The one-dimensional soft-Coulomb model of [Li–He]⁺

Four electrons on a continuous line repel by w(r) = 1/√(r² + 1), in atomic units. Fixed nuclei of charges 3 and 2 at x = −0.75 and 0.75 attract each with v(x) = −3/√((x + 0.75)² + 1) − 2/√((x − 0.75)² + 1). E is the lowest triplet, and E′ the second triplet. Nuclear repulsion is not included.

Bounds, including those on v, orbital energies and Onsager's cost, are rounded outwards (lower ones down, upper ones up). Gaps and the percentage recovered come from the printed numbers.

Cutting the line at ±18 with Neumann conditions can only lower E, and v ≥ −0.281 outside. With one, two, three or four electrons out there, their repulsion dropped and the rest bounded as below, the energy is at least −8.027 − 0.281 = −8.308, −6.488 − 2 × 0.281 = −7.050, −3.628 − 3 × 0.281 = −4.471 or −4 × 0.281 = −1.124. So a lower bound for |x| < 18 holds on the whole line, up to −8.308.

At the nuclei, v(−0.75) = −3 − 2/√3.25 = −4.109 and v(0.75) = −3/√3.25 − 2 = −3.664. Inside the cuts, orbitals 1 to 5 have energies of at least −3.628, −2.689, −1.890, −1.370, −1.024. Dropping w gives E ≥ −2 × 3.628 − 2.689 − 1.890 = −11.835.

Onsager: w is positive definite, so the four electrons with countercharges 1.7 and 1.3 at −0.75 and 0.75 have energy ≥ 0, self-terms included. In place of their repulsion, v becomes −1.3/√((x + 0.75)² + 1) − 0.7/√((x − 0.75)² + 1), at a cost of ½(4 + 1.7² + 1.3²)w(0) + 2.21w(1.5) ≤ 5.516. The new levels inside the cuts give E ≥ −2 × 1.354 − 0.807 − 0.475 − 5.516 = −9.506, recovering 72% of w's effect (about 3.25).

A preliminary trial state gives E ≤ −8.57. Bazley's inequality w ≥ P[P(w + c)⁻¹P]⁻¹P − c holds for any projection P and shift c > 0. If P keeps the orbital products with energy under the cutoff −8.57 + 6c, all others stay at or above −8.57, and a finite matrix gives the bound. Projected singly, the pairs in the orbitals (1,1,2,3), even or odd under exchange, would trade means for harmonic means:
pair | number | ⟨w⟩ | 1/⟨1/(w + 0.15)⟩ − 0.15
(1,1) even | 1 | 0.784 | 0.741
(1,2) odd | 1.5 | 0.657 − 0.109 ≈ 0.548 | 0.511
(1,2) even | 0.5 | 0.657 + 0.109 ≈ 0.766 | 0.716
(1,3) odd | 1.5 | 0.538 − 0.035 ≈ 0.503 | 0.463
(1,3) even | 0.5 | 0.538 + 0.035 ≈ 0.573 | 0.490
(2,3) odd | 1 | 0.544 − 0.110 ≈ 0.434 | 0.375
First order is about −11.835 + 0.784 + 1.5 × 0.548 + 0.5 × 0.766 + 1.5 × 0.503 + 0.5 × 0.573 + 0.434 ≈ −8.371. The cutoff −7.67 keeps 285 triplets and gives −8.594. The best trial state's main configurations in the first eight orbitals have these uncertified weights.
orbitals | energy | in that matrix's lowest state | in the best trial state
(1,1,2,3) | −2 × 3.628 − 2.689 − 1.890 = −11.835 | 0.7576 | 0.7521
(1,1,2,5) | −2 × 3.628 − 2.689 − 1.024 = −10.969 | 0.1701 | 0.1727
(1,1,3,4) | −2 × 3.628 − 1.890 − 1.370 = −10.516 | 0.0592 | 0.0608
(1,1,4,5) | −2 × 3.628 − 1.370 − 1.024 = −9.650 | 0.0038 | 0.0042
(1,2,3,5) | −3.628 − 2.689 − 1.890 − 1.024 = −9.231 | 0.0034 | 0.0038
(1,2,3,3) | −3.628 − 2.689 − 2 × 1.890 = −10.097 | 0.0022 | 0.0023
(1,2,2,4) | −3.628 − 2 × 2.689 − 1.370 = −10.376 | 0.0020 | 0.0021
all others | – | 0.0017 | 0.0020

Rayleigh–Ritz with walls at ±18 gives upper bounds, and gaps are relative to w's effect, 3.25.
c | cutoff | Neumann states | lower | upper | gap | time
0.15 | −7.67 | 285 | −8.594 | −8.580 | 0.43% | 0.59 s
0.3 | −6.77 | 691 | −8.5874 | −8.5809 | 0.20% | 1.3 s
With fewer states, Neumann cuts at ±3 give −8.742 inside but only −9.963 outside, and walls there give −8.083. Neumann cuts at ±7 give −8.590 inside but only −8.756 outside, and walls there give −8.579. Altogether −8.5874 ≤ E ≤ −8.5809.

The same method encloses the other state.
state | bound without w (inside the cuts) | main orbitals and weight | lower | upper | minus E
second triplet | −11.315 | (1,1,2,4), 55% | −8.3663 | −8.3601 | [0.2146, 0.2273]

Moving the two nuclei gives:
distance | nuclear repulsion | that plus E | E′ − E
0.5 | 6w(0.5) = 5.3666 | [−3.8684, −3.8602] | [0.1997, 0.2165]
1 | 6w(1) = 4.2426 | [−4.7115, −4.7043] | [0.2010, 0.2212]
1.5 | 6w(1.5) = 3.328201 | [−5.2592, −5.2526] | [0.2146, 0.2273]
2 | 6w(2) = 2.6833 | [−5.5336, −5.5246] | [0.2186, 0.2361]
3 | 6w(3) = 1.8974 | [−5.7182, −5.7100] | [0.2133, 0.2326]
The total falls at each step outwards.